Ground-state energy of a 3:1:1 mixture of point ions with Z = 1, 6 and 20 in 3 dimensions

Classical point ions of the species P, Q and R, with charges Z = 1, 6 and 20, fill space in the proportions 3:1:1. The pair energy is Z_i Z_j/r. A rigid background of charge density −1 neutralizes them, so a formula unit takes the volume 29. Bound E₀, the infimum of the energy per formula unit P₃QR over all periodic arrangements, with any cell.

Bounds are rounded outwards (lower ones down, upper ones up). Gaps and other differences come from the printed bounds.

Spread each charge over a ball of radius a. That can only lower the repulsions, and the smeared system's field energy is nonnegative. Undoing the self-energy and the change in the background's attraction leaves −3Z²/(5a) − 2πZa²/5 per particle (Onsager, Lieb and Narnhofer). With one radius for all, the best volume is ΣZ²/ΣZ = 439/29, so a = 1.535 and E₀ ≥ −257.5 (bounds use the unrounded a). It's better to let each cover just the background that it neutralizes, which gives −0.9Z²/a:
species | a | bound per particle | number
P | 0.62035 | −1.4508 | 3
Q | 1.1273 | −28.7425 | 1
R | 1.6839 | −213.7907 | 1
The sum is E₀ ≥ −246.886.

Neutral crystals can coexist as thick slabs, and their energies add. The table gives Ewald energies per particle. It has the pure crystals and the best compounds tried (overall or for this composition), whose free parameters are tuned within a range.
formula | structure type | if unmixed | change | value, at most
P | bcc | – | – | −1.44423
Q | bcc | – | – | −28.61246
R | bcc | – | – | −212.82366
PR | rock salt | −107.13395 | −0.30 | −107.43867
PR | NiAs (c/a = 1.63) | −107.13395 | −0.30 | −107.43867
P₂Q | AlB₂ (c/a = 1.01) | −10.50031 | −0.032 | −10.53260
P₃QR | cubic perovskite | −49.15376 | −0.15 | −49.30772
Q₅R | CaCu₅ (c/a = 0.71) | −59.31433 | −0.080 | −59.39387
P₆R | CaB₆ | −31.64129 | −0.040 | −31.68139
P₁₃Q | NaZn₁₃ | −3.38482 | −0.0055 | −3.39034
The lowest combination with the right composition is P₃QR, with E ≤ −246.538. Here P₃QR is Pm-3m with a = 3.072, R at (0, 0, 0), Q at (1/2, 1/2, 1/2), P at (0, 1/2, 1/2). This state is 0.348 above the better smearing bound. Overlaps account (from unrounded values) for 4.6% (P–Q), 1.6% (P–R), 2.7% (Q–R) and 18.6% (R–R), and field energy for the rest.

More generally, replace each pair energy by a smooth h_ij(r) that is no larger. If the matrix of Fourier transforms ĥ_ij(k) is positive semidefinite, the sum of h over all pairs and self-pairs is a sum of squares over k, so keeping k = 0 alone gives E₀ ≥ [Σ n_i n_j ∫(h_ij − v_ij)/29 − Σ n_i h_ii(0)]/2, where n = 3, 1, 1 and v_ij is the true pair energy. A semidefinite program takes h_ij as a Gaussian-smoothed pair energy plus a polynomial in r² times a Gaussian, and interval arithmetic verifies it. Its dual is the relaxed optimum, a set of neighbour shells (uncertified, and counted only above 0.02 neighbours) that no crystal need have. The uniform balls aren't among these functions, which is why a low degree can do worse. The table has the nearest shell of the pairs with R. Gaps are relative to the size of the upper bound.
method | R around P | R around Q | R around R | lower bound | gap | seconds (per Gaussian width)
one radius | – | – | – | −257.5 | 4.4% | –
own radii | – | – | – | −246.886 | 0.14% | –
degree 3 | – | – | – | −248.83 | 0.93% | 1.6
degree 7 | 4.17 at 2.16 | 2.82 at 2.64 | 10.7 at 3.18 | −246.794 | 0.10% | 2.2
degree 15 | 4.3 at 2.15 | 3.82 at 2.62 | 9.39 at 3.17 | −246.680 | 0.058% | 5.4
degree 25 | 3.93 at 2.14 | 6.42 at 2.62 | 7.87 at 3.17 | −246.674 | 0.055% | 11
So −246.674 ≤ E₀ ≤ −246.538. For comparison, P₃QR has 8 P around P at 2.17, 2 Q around P at 1.54, 4 R around P at 2.17, 6 Q around Q at 3.07, 8 R around Q at 2.66 and 6 R around R at 3.07.

Do the species mix? For one species with Z = 1 at density 1, the same method proves an energy ε of at least −1.44811 per particle. By scaling, a fully separated state, whatever its crystals, has E ≥ Σ n Z^(5/3) ε ≥ −246.429, and the pure crystals above give E ≤ −245.768. The combination above is lower, so mixing saves between 0.109 and 0.906 per formula unit.